The hyperfine ground state of a trapped electron with 68 nuclei

A spin 1/2, S₁, has H = Σ A S₁·I (model values, MHz) with 6 × ³⁹K (I = 3/2, A = 24), 6 × ³⁵Cl (I = 3/2, A = 15), 8 × ¹⁹F (I = 1/2, A = 12), 24 × ³⁵Cl (I = 3/2, A = 2) and 24 × ¹⁹F (I = 1/2, A = 1). Bound the lowest energy E₀.

Bounds are rounded outwards (lower ones down, upper ones up), term by term in the sums for δ. Errors come from the printed bounds.

E₀ is at least the sum of the minima of H's parts, and for spins a ≤ b a dot product lies between −a(b+1) and ab. Nucleus by nucleus, E₀ ≥ −6×24×(1/2)×(3/2 + 1) − 6×15×(1/2)×(3/2 + 1) − 8×12×(1/2)×(1/2 + 1) − 24×2×(1/2)×(3/2 + 1) − 24×1×(1/2)×(1/2 + 1) = −442.5.

Call the groups' total spins S₂ to S₆. A star of bonds has no sign problem, so by Perron–Frobenius the ground state has each at its largest size, K = 6×3/2 = 9 for S₂, 6×3/2 = 9 for S₃, 8×1/2 = 4 for S₄, 24×3/2 = 36 for S₅ and 24×1/2 = 12 for S₆. Lieb–Mattis gives its total spin, S = |9 + 9 + 4 + 36 + 12 − 1/2| = 139/2. The collinear state gives E₀ ≤ −(1/2)×(24×9 + 15×9 + 12×4 + 2×36 + 1×12) = −241.5, and group by group E₀ ≥ −24×(1/2)×(9 + 1) − 15×(1/2)×(9 + 1) − 12×(1/2)×(4 + 1) − 2×(1/2)×(36 + 1) − 1×(1/2)×(12 + 1) = −268.5.

Slice the couplings into nested layers, each with one coupling to a sum of spins S(…):
  9 S₁·S₂ ≥ −9×(1/2)×(9 + 1) = −45
  3 S₁·S(2,3) ≥ −3×(1/2)×(18 + 1) = −28.5
  10 S₁·S(2,3,4) ≥ −10×(1/2)×(22 + 1) = −115
  S₁·S(2,3,4,5) ≥ −1×(1/2)×(58 + 1) = −29.5
  S₁·S(2…6) ≥ −1×(1/2)×(70 + 1) = −35.5
So E₀ ≥ −253.5.

For spin 1/2 and A > 0 the ground state has every group up and the central spin down, mixed with single flip-flops. Its energy is −ΣAK/2 − δ, where the secular equation reads δ = Σ A²K/(2ΣAK + 2δ − A). Here 2ΣAK = 966 and A²K = 24²×9 = 5184, 15²×9 = 2025, 12²×4 = 576, 2²×36 = 144, 1²×12 = 12. The right side falls with δ, so upper and lower bounds alternate, starting from half the largest A:
  δ ≤ 12 gives δ ≥ 5184/966 + 2025/975 + 576/978 + 144/988 + 12/989 ≥ 5.366 + 2.076 + 0.588 + 0.145 + 0.012 = 8.187
  δ ≥ 8.187 gives δ ≤ 5184/958.374 + 2025/967.374 + 576/970.374 + 144/980.374 + 12/981.374 ≤ 5.41 + 2.094 + 0.594 + 0.147 + 0.013 = 8.258
So E₀ ≥ −(966/4 + 8.258) = −249.758, and E₀ ≤ −249.687.

From above, couple spins of sizes a and b to c (a ⊗ b → c), step by step. In a coupled state Sᵢ acts as gᵢS(X) (projection theorem), with g = 1 at first. Joining X to Y adds the energy G times the product S(X)·S(Y), where G = Σ A gᵢgⱼ over the bonds between them:
  Align S(2,3,4) to 22: g = 2/11 for spin 4 and 9/22 for spin 9.
  Align S(5,6) to 48: g = 1/4 for spin 12 and 3/4 for spin 36.
  S₁ with S(2,3,4), 1/2 ⊗ 22 → 43/2: product (483.75 − 0.75 − 506)/2 = −11.5, G = 24×(9/22) + 15×(9/22) + 12×(2/11) = 399/22, energy −9177/44; g scales by (0.75 − 11.5)/483.75 = −1/45 and 46/45.
  S(1,2,3,4) with S(5,6), 43/2 ⊗ 48 → 139/2: product (4899.75 − 483.75 − 2352)/2 = 1032, G = 2×(−1/45)×(3/4) + 1×(−1/45)×(1/4) = −7/180, energy −602/15.
So E₀ ≤ −9177/44 − 602/15 < −248.70, with S = 139/2.

Diagonalizing 6 states certifies −249.7541 ≤ E₀ ≤ −249.7540 MHz. Measured from the upper end, and relative to the 8.254 that it gains below the collinear state, the errors are 2335% for nuclei, 227% for groups, 45% for layers, 0.048% for δ's lower bound on E₀ and 13% for the coupled state. At total Sᶻ = 139/2, ⟨Sᶻ⟩ ≈ −0.483 for S₁, 8.989 for S₂, 8.996 for S₃, 3.999 for S₄, 36.000 for S₅ and 12.000 for S₆, which add up to it apart from rounding.